Two-mode Rabi model: bounds on ⟨a†a⟩

A doublet (σz = ±1, σ₊ = σ₋† = |↑⟩⟨↓|) couples to untruncated oscillators a and b. In units of a's quantum,
H = a†a + b†b + 1.5σz + 0.4(ab + a†b†)(σ₊ + σ₋).
Enclose ⟨a†a⟩ in the lowest of the states that H connects to |0,0,↑⟩ (no quanta in a, none in b).

Bounds are rounded outwards (lower ones down, upper ones up), and pivots are rounded down. Widths come from the printed numbers.

abσ₋ annihilates |0,0,↑⟩, and a†b†σ₋ and a†b†σ₊ alternately generate |0,0,↑⟩, |1,1,↓⟩, |2,2,↑⟩, |3,3,↓⟩, |4,4,↑⟩, …. In this chain d(n) = ⟨n|H|n⟩ and β(n) = ⟨n−1|H|n⟩², counting sites from 0.
|2j,2j,↑⟩: d(2j) = 2j + 2j + 1.5 = 4j + 1.5, β(2j) = 0.16(2j)².
|2j+1,2j+1,↓⟩: d(2j+1) = (2j+1) + (2j+1) − 1.5 = 4j + 0.5, β(2j+1) = 0.16(2j+1)².
Thus d = 1.5, 0.5, 5.5, 4.5, 9.5, 8.5, 13.5, 12.5, … and β = 0, 0.16, 0.64, 1.44, 2.56, 4, 5.76, 7.84, ….

The lowest state is a trial state for H + εa†a, whose lowest level therefore obeys E(ε) ≤ E(0) + ε⟨a†a⟩. So E(0) is needed from above, and E(±ε) from below. The state ψ = (32, −100, 16, −5, 1) has Σψ² = 11306 and Σdψ² = 1536 + 5000 + 1408 + 112.5 + 9.5 = 8066, and the links subtract 2(3200√0.16 + 1600√0.64 + 80√1.44 + 5√2.56) ≥ 5328, so ⟨H⟩ ≤ (8066 − 5328)/11306 ≤ 0.2422. Its own value of a†a, (10000 + 512 + 75 + 4)/11306 ≈ 0.937, is no bound.

For ε = 0.05, d(2j) = 4.1j + 1.5 and d(2j+1) = 4.1j + 0.55. For any weight q > 0, a link can lower the energy by at most qψ(n)² + (β/q)ψ(n−1)², by a completed square. So H ≥ diag R, with R(n) = d(n) − q(n) − β(n+1)/q(n+1) and q(0) = 0. The weights q(2j) = 1.6(2j) and q(2j+1) = 1.25(2j+1) give
R(2j) = 4.1j + 1.5 − 1.6(2j) − 0.128(2j+1) = 0.644j + 1.372,
R(2j+1) = 4.1j + 0.55 − 1.25(2j+1) − 0.1(2j+2) = 1.4j − 0.9.
Beyond site 4, R(n) ≥ R(5) = 1.9 ≥ x = 0.2887, so there the pivots of H − x, eliminated inwards by p(n) = d(n) − x − β(n+1)/p(n+1), are at least q(n). From q(5) = 6.25, rounding down:
p(4): 9.4113 − 4/6.25 → 8.7713
p(3): 4.3613 − 2.56/8.7713 → 4.0694
p(2): 5.3113 − 1.44/4.0694 → 4.9574
p(1): 0.2613 − 0.64/4.9574 → 0.1322
p(0): 1.2113 − 0.16/0.1322 → 0.001
All are positive, so E(0.05) ≥ 0.2887.

For ε = −0.05, d(2j) = 3.9j + 1.5 and d(2j+1) = 3.9j + 0.45. The same q gives R(2j) = 0.444j + 1.372 and R(2j+1) = 1.2j − 1. Beyond site 4, R(n) ≥ R(5) = 1.4 ≥ x = 0.1948, and from q(5) = 6.25:
p(4): 9.1052 − 4/6.25 → 8.4652
p(3): 4.1552 − 2.56/8.4652 → 3.8527
p(2): 5.2052 − 1.44/3.8527 → 4.8314
p(1): 0.2552 − 0.64/4.8314 → 0.1227
p(0): 1.3052 − 0.16/0.1227 → 0.0012
So E(−0.05) ≥ 0.1948.

Hence ⟨a†a⟩ ≥ (0.2887 − 0.2422)/0.05 = 0.93 and ⟨a†a⟩ ≤ (0.2422 − 0.1948)/0.05 = 0.948. With more digits in the energies, and ⟨a†a⟩ ≈ 0.939 as the scale:
last site kept | ε | lower | upper | width/⟨a†a⟩
2 | ±0.1 | 0.84 | 2.01 | 1.2
2 | ±0.01 | 0.08 | 1.79 | 1.8
2 | ±0.001 | −7.6 | 9.5 | 18
4 | ±0.1 | 0.930 | 0.947 | 0.018
4 | ±0.01 | 0.933 | 0.944 | 0.012
4 | ±0.001 | 0.894 | 0.984 | 0.096
8 | ±0.1 | 0.931 | 0.946 | 0.016
8 | ±0.01 | 0.9380 | 0.9395 | 0.0016
8 | ±0.001 | 0.93867 | 0.93883 | 1.7e-4

The curvature −E″(0) ≈ 0.15 adds about 0.15|ε| to the width at small ε, while errors in the energies are divided by |ε|. From the row with last site 8 and ε = ±0.001, 0.93867 ≤ ⟨a†a⟩ ≤ 0.93883.